How much charge puts BHe⁶⁺'s 1sσ level at −200/9?

An electron in ℝ³ has H = −½Δ − λ(5/r_A + 2/r_B) in atomic units, with A and B fixed 0.15 apart. 1sσ is the lowest level with axial angular momentum 0. We enclose the coupling λ at which its energy is −200/9.

Bounds are rounded outwards (lower ones down, upper ones up), and the denominator ⟨P·WP⟩ is rounded down. Gaps come from the printed bounds.

Put ξ = (r_A+r_B)/0.15, η = (r_B−r_A)/0.15 and ψ = e^(−0.5ξ)P(ξ,η). Times 2r_Ar_B, the equation becomes LP = λWP, with W = 1.05ξ + 0.45η ≥ 0.6 and
LP = −(ξ²−1)(P_ξξ − P_ξ) − 2ξ(P_ξ − 0.5P) − (1−η²)(P_ηη − 0.25P) + 2ηP_η.
L is symmetric for the weight e^(−ξ), under which ξ and η are independent, with ⟨ξ⟩ = 2, ⟨ξ²⟩ = 5, ⟨ξ³⟩ = 16, ⟨ξ⁴⟩ = 65, ⟨η²⟩ = 1/3, ⟨η⁴⟩ = 1/5, ⟨η⁶⟩ = 1/7 and ⟨η⁸⟩ = 1/9.

λ is the lowest eigenvalue of this problem, and Temple's bound needs a floor ρ under the second. The values of 1/λ are the eigenvalues of the attraction relative to −½Δ + 200/9. For one charge Z they are (3/20)Z times 1 (once), 1/2, 1/3, …, from hydrogen's levels at m = 0. By Weyl's inequality, the sum's second is at most A's second plus B's first. So 1/λ₂ ≤ (3/4)(1/2) + (3/10)(1), and ρ = 40/27 will do. Adding the two top ones already gives λ ≥ 20/21.

L acts as
L(1) = 0.25 + ξ − 0.25η²,
L(η) = 2.25η + ξη − 0.25η³,
L(η²) = −2 + 6.25η² + ξη² − 0.25η⁴,
L(ξ) = −1 − 1.75ξ + 2ξ² − 0.25ξη²,
so P = 50 + ξ + 12η + 3η² has LP = 5.5 + 48.25ξ + 27η + 2ξ² + 12ξη + 6.25η² + 2.75ξη² − 3η³ − 0.75η⁴ and WP = 52.5ξ + 22.5η + 1.05ξ² + 13.05ξη + 5.4η² + 3.15ξη² + 1.35η³.
Then ⟨P·LP⟩/⟨P·WP⟩ ≈ 6396.562/6310.560, the mean, is between 1.01362 and 1.01363, so λ ≤ 1.01363. The residual f = LP − 1.01WP is
5.5 − 4.775ξ + 4.275η + 0.9395ξ² − 1.1805ξη + 0.796η² − 0.4315ξη² − 4.3635η³ − 0.75η⁴.
Averaged over η, f² is about 32.888 − 56.558ξ + 35.227ξ² − 9.2425ξ³ + 0.88266ξ⁴, and its exact coefficients give ⟨f²⟩ ≤ 5.41. The variance is at most ⟨f²/W⟩/⟨P·WP⟩, and W ≥ 0.6 puts that under 5.41/(0.6×6310.560) ≤ 0.00143. Temple's bound, mean − variance/(ρ − mean), is λ ≥ 1.01362 − 0.00143/(40/27 − 1.01363) ≥ 1.0105.

Goerisch's device recovers what W ≥ 0.6 wastes: for any polynomial w, ⟨f²/W⟩ ≤ 2⟨fw⟩ − ⟨Ww²⟩ + ⟨(f−Ww)²⟩/0.6. From 9.02 at w = 0, the best w of degrees (0,1) in ξ and η gives 7.34 (λ ≥ 1.01113), (1,2) gives 3.88 (λ ≥ 1.01230), (1,4) gives 3.47 (λ ≥ 1.01244), (2,6) gives 2.04 (λ ≥ 1.01292) and (4,8) gives 1.45 (λ ≥ 1.01312).

At w = 0, dropping any term but the 50 from 50 + ξ + 12η + 3η² leaves [0.89, 1.04] without 12η, [0.993, 1.015] without 3η² and [1.0076, 1.0141] without ξ.

Lehmann's method maximizes Temple's bound over all P of given degrees in ξ and η, still with ρ = 40/27. The small w has the same degrees as P, and the large w, which the gap refers to, one more in ξ and two more in η. Each row raises whichever degree turns out to help more.
degrees | λ ≥ (small w) | λ ≥ (large w) | λ ≤ | gap/λ | time
(0,0) | 0.892 | 0.974 | 1.032 | 5.7% | 1 ms
(0,1) | 0.9927 | 1.0056 | 1.0150 | 0.93% | 2 ms
(0,2) | 1.0086 | 1.0114 | 1.0141 | 0.27% | 3 ms
(1,2) | 1.01238 | 1.01299 | 1.01359 | 0.059% | 7 ms
(2,2) | 1.01305 | 1.01331 | 1.01355 | 0.024% | 10 ms
(3,2) | 1.01322 | 1.01340 | 1.01354 | 0.014% | 20 ms
(3,3) | 1.013450 | 1.013485 | 1.013529 | 0.0043% | 40 ms
(4,3) | 1.013499 | 1.013511 | 1.013528 | 0.0017% | 60 ms
(5,3) | 1.0135152 | 1.0135208 | 1.0135275 | 0.00066% | 90 ms

By scaling, charges 5 and 2 at the distance 0.15λ have the energy (−200/9)/λ². By the virial theorem, distance times energy falls as they part, so BHe⁶⁺ at 0.15 has 1sσ above (−200/9)/1.01352 ≥ −21.93.